Weighted cluster bounds for the spinless model with two repulsions on the square lattice with diagonal bonds at n = 5/6

Spinless fermions move on an infinite two-dimensional lattice. The bond vectors, in the lattice basis, are of three types:
  α (sides): (1,0), (0,1), with t = 1, V = 6
  β (diagonals): (1,1), (1,−1), with t = 0.25, V = 1.5
  γ (farther pairs): (2,0), (0,2), with t = 0, V = 1.5
Each site has twelve bonds.

  H = Σ_bonds [−t T_ij + V n_i n_j],

with T_ij = c†_i c_j + h.c. and n_i = c†_i c_i. There are n = 5/6 fermions per site, and e is the ground-state energy per site. How well do clusters of 2 to 14 sites bound e from below?

Bounds are rounded outwards (lower ones down, upper ones up), and a tiny safety margin can shift even round values. Unless stated otherwise, gaps and percentages come from the printed numbers.

Single bonds. Sharing each site's terms equally among its bonds writes H − μ Σ n_i, with μ = 21, as a sum of two-site operators h.
  α, 2 per cell: h = −T_12 + 6 n_1 n_2 − 1.75(n_1 + n_2). With N = 0 to 2 fermions the lowest levels are 0, −2.75 and 2.5.
  β, 2 per cell: h = −0.25 T_12 + 1.5 n_1 n_2 − 1.75(n_1 + n_2). The levels are 0, −2 and −2.
  γ, 2 per cell: h = 1.5 n_1 n_2 − 1.75(n_1 + n_2). The levels are 0, −1.75 and −2.
A cell has ⟨Σ n_i⟩ = 5/6, so e ≥ 2 × (−2.75) + 2 × (−2) + 2 × (−2) + 21 × 5/6 = 4.0000.

Upper bounds come from trial states. Uncorrelated sites, filled at random, have energy 12.5. A Hartree–Fock state in a quadrupled cell (densities that differ by up to 0.33 on equivalent sites) gives e ≤ 11.8389. Separate strips holding 13/18 of the bonds, in matrix-product states of bond dimension 120, give e ≤ 11.8209. A gap is the distance from a lower bound to 11.8209, relative to the energy 12.5 − 11.8209 = 0.6791 gained over the uncorrelated sites.

Anderson's clusters. Averaging a ground state over the lattice's symmetries keeps its energy and gives equivalent terms equal means. So if a cluster operator h has the same total coefficient, for each type of term, as one cell of H − μ Σ n_i, then e − (5/6)μ = ⟨h⟩, which is at least the lowest level λ of h over all sectors of particle number. Each bound has its own best μ, and a cluster's means refer to a mixture of the lowest states of h with the right density. Several clusters (I, II, …) may share h, and then their λ add. In equal sharing, each of them counts once for every symmetric copy that it has per cell. The table gives the lower bound on e when each total is shared equally, and when the shares are optimized. Sites are named by position, so 10 is the site at (1,0).
row | sites | shape | bonds | largest sector | equal weights | optimized | gap | seconds
(a) | 00 01 10; 00 01 02 | triangle; triangle | 2α 1β; 2α 1γ | 3 | 10.6991 | 11.4999 | 47% | <0.1
(b) | 00 01 02 11 | complete graph | 3α 2β 1γ | 6 | 9.8015 | 11.4999 | 47% | <0.1
(c) | 00 01 02 10 11 | seven triangles | 5α 3β 1γ | 10 | 10.4681 | 11.4999 | 47% | <0.1
(d) | 01 10 11 12 21 | complete graph | 4α 4β 2γ | 10 | 7.8699 | 11.4999 | 47% | <0.1
(e) | 00 01 02 10 11 12 | twelve triangles | 7α 4β 2γ | 20 | 11.0205 | 11.4999 | 47% | <0.1
(f) | 01 02 10 11 12 21 | 13 triangles | 6α 5β 2γ | 20 | 9.2480 | 11.4999 | 47% | <0.1
(g) | 00 01 02 10 11 12 21 | 18 triangles | 8α 6β 3γ | 35 | 9.9966 | 11.5861 | 35% | <0.1
(h) | 00 01 02 10 11 12 20 21 | 23 triangles | 10α 7β 4γ | 70 | 10.3925 | 11.6198 | 30% | 0.1
(i) | 01 02 10 11 12 13 21 22 | 24 triangles | 9α 8β 4γ | 70 | 9.1186 | 11.6215 | 29% | 0.1
(j) | 00 01 02 10 11 12 20 21 22 | 30 triangles | 12α 8β 6γ | 126 | 10.7103 | 11.6378 | 27% | 0.2
(k) | 01 02 03 10 11 12 13 21 22 | 29 triangles | 11α 9β 5γ | 126 | 9.6359 | 11.6390 | 27% | 0.5
(l) | 01 02 03 10 11 12 13 21 22 23 | 36 triangles | 13α 10β 7γ | 252 | 10.0330 | 11.6523 | 25% | 0.7
(m) | 01 02 10 11 12 13 20 21 22 31 | 35 triangles | 12α 11β 6γ | 252 | 9.2649 | 11.6537 | 25% | 0.8
(n) | 00 01 02 03 10 11 12 13 20 21 22 23 | 48 triangles | 17α 12β 10γ | 924 | 10.3262 | 11.6623 | 23% | 1
(o) | 01 02 03 10 11 12 13 14 21 22 23 32 | 48 triangles | 15α 14β 9γ | 924 | 9.6148 | 11.6699 | 22% | 2
(p) | 01 02 03 10 11 12 13 20 21 22 23 30 31 32 | 62 triangles | 20α 16β 12γ | 3432 | 9.9950 | 11.6800 | 21% | 4
(q) | 02 03 11 12 13 20 21 22 23 24 31 32 33 42 | 59 triangles | 18α 17β 11γ | 3432 | 9.5749 | 11.6779 | 21% | 21
With equal weights (b), (c), (d), (f), (g), (h), (i), (j), (k), (l), (m), (n), (o), (p) and (q) each lose to some smaller cluster. Optimized, (a) with 3 sites beats every equal-weight row. At equal size, optimized (k) beats (j), (m) beats (l) and (o) beats (n) despite having fewer bonds.

Number the sites as listed, from 1. Row (a) has bonds α 12 13, β 23 in I and α 12 23, γ 13 in II. Its optimized weights, at μ = 39, round to
  h on I = −2(T_12 + T_13)/2 − 0.5 T_23 + 8.83(n_1 n_2 + n_1 n_3)/2 + 3 n_2 n_3 − 10.83 n_1 − 15.83(n_2 + n_3)/2.
  h on II = 3.17(n_1 n_2 + n_2 n_3)/2 + 3 n_1 n_3 − 9.17(n_1 + n_3)/2 − 3.17 n_2.
With 0, 1, 2, … fermions the lowest levels are about 0.00, −11.48, −14.830, −14.830 on I; 0.00, −4.59, −6.170, −6.170 on II. The proved minima give e ≥ −14.8301 − 6.1701 + 39 × 5/6 = 11.4998. Keeping more decimals of the minima gives 11.4999.

Row (j) has bonds α 12 14 23 25 36 45 47 56 58 69 78 89, β 15 24 26 35 48 57 59 68, γ 13 17 28 39 46 79. In its certificate, at μ = 35.88, h is the sum over rows of the coefficient times the average of the operators.
operators | equal share | mean at equal shares (uncertified) | optimized coefficient, rounded
T_ij on α bonds, total −2:
  T_12, T_14, T_23, T_36, T_47, T_69, T_78, T_89 | 2/3 | −0.001 | −1.29
  T_25, T_45, T_56, T_58 | 1/3 | 0.27 | −0.71
T_ij on β bonds, total −0.5:
  T_15, T_35, T_57, T_59 | 1/2 | 0.01 | −0.02
  T_24, T_26, T_48, T_68 | 1/2 | 0.21 | −0.48
n_i n_j on α bonds, total 12:
  n_1 n_2, n_1 n_4, n_2 n_3, n_3 n_6, n_4 n_7, n_6 n_9, n_7 n_8, n_8 n_9 | 2/3 | 0.85 | 3.63
  n_2 n_5, n_4 n_5, n_5 n_6, n_5 n_8 | 1/3 | 0.05 | 8.37
n_i n_j on β bonds, total 3:
  n_1 n_5, n_3 n_5, n_5 n_7, n_5 n_9 | 1/2 | 0.09 | 0.81
  n_2 n_4, n_2 n_6, n_4 n_8, n_6 n_8 | 1/2 | 0.72 | 2.19
n_i n_j on γ bonds, total 3:
  n_1 n_3, n_1 n_7, n_3 n_9, n_7 n_9 | 2/3 | 1.00 | 0.86
  n_2 n_8, n_4 n_6 | 1/3 | 0.71 | 2.14
n_i, total −35.88:
  n_1, n_3, n_7, n_9 | 4/9 | 1.00 | −6.53
  n_2, n_4, n_6, n_8 | 4/9 | 0.85 | −20.09
  n_5 | 1/9 | 0.09 | −9.26
The levels are about 0.00, −9.29, −12.49, −14.80, −16.56, −17.41, −18.10, −18.261, −18.263, −17.88. The proved minimum gives e ≥ −18.2632 + 35.88 × 5/6 = 11.6368. A separate certificate, not shown, has less rounded coefficients, and its own minimum over all particle numbers gives 11.6378. Equal weights let ⟨n_1⟩ exceed ⟨n_5⟩ by 0.91, and the optimum brings both to about 0.83.

Reweighting (j) gains 0.9275, or 84% of its gap at equal weights. By the unrounded bounds of separate runs, reweighting only n_i gives 98% of that gain, only n_i n_j gives 98% and only T_ij gives 5%. Reweighting all but n_i gives 98%, all but n_i n_j gives 99% and all but T_ij gives 99%.

The gap 0.1831 of (j) splits among the terms of H by the difference of their uncertified means:
term | coefficient per site | mean in the bound | in the best trial state | part of the gap
T_ij on α bonds | −2 | 0.2545 | 0.2012 | 0.107
T_ij on β bonds | −0.5 | −0.1929 | −0.1124 | −0.040
n_i n_j on α bonds | 12 | 0.6672 | 0.6715 | 0.052
n_i n_j on β bonds | 3 | 0.6748 | 0.6828 | 0.024
n_i n_j on γ bonds | 3 | 0.6733 | 0.6867 | 0.040

Result: 11.6800 ≤ e ≤ 11.8209, a gap of 21%. The lower bound comes from row (p), by a separate certificate that is not shown. The best mean-field energy found, 11.8389, is too high by 0.0180 to 0.1589.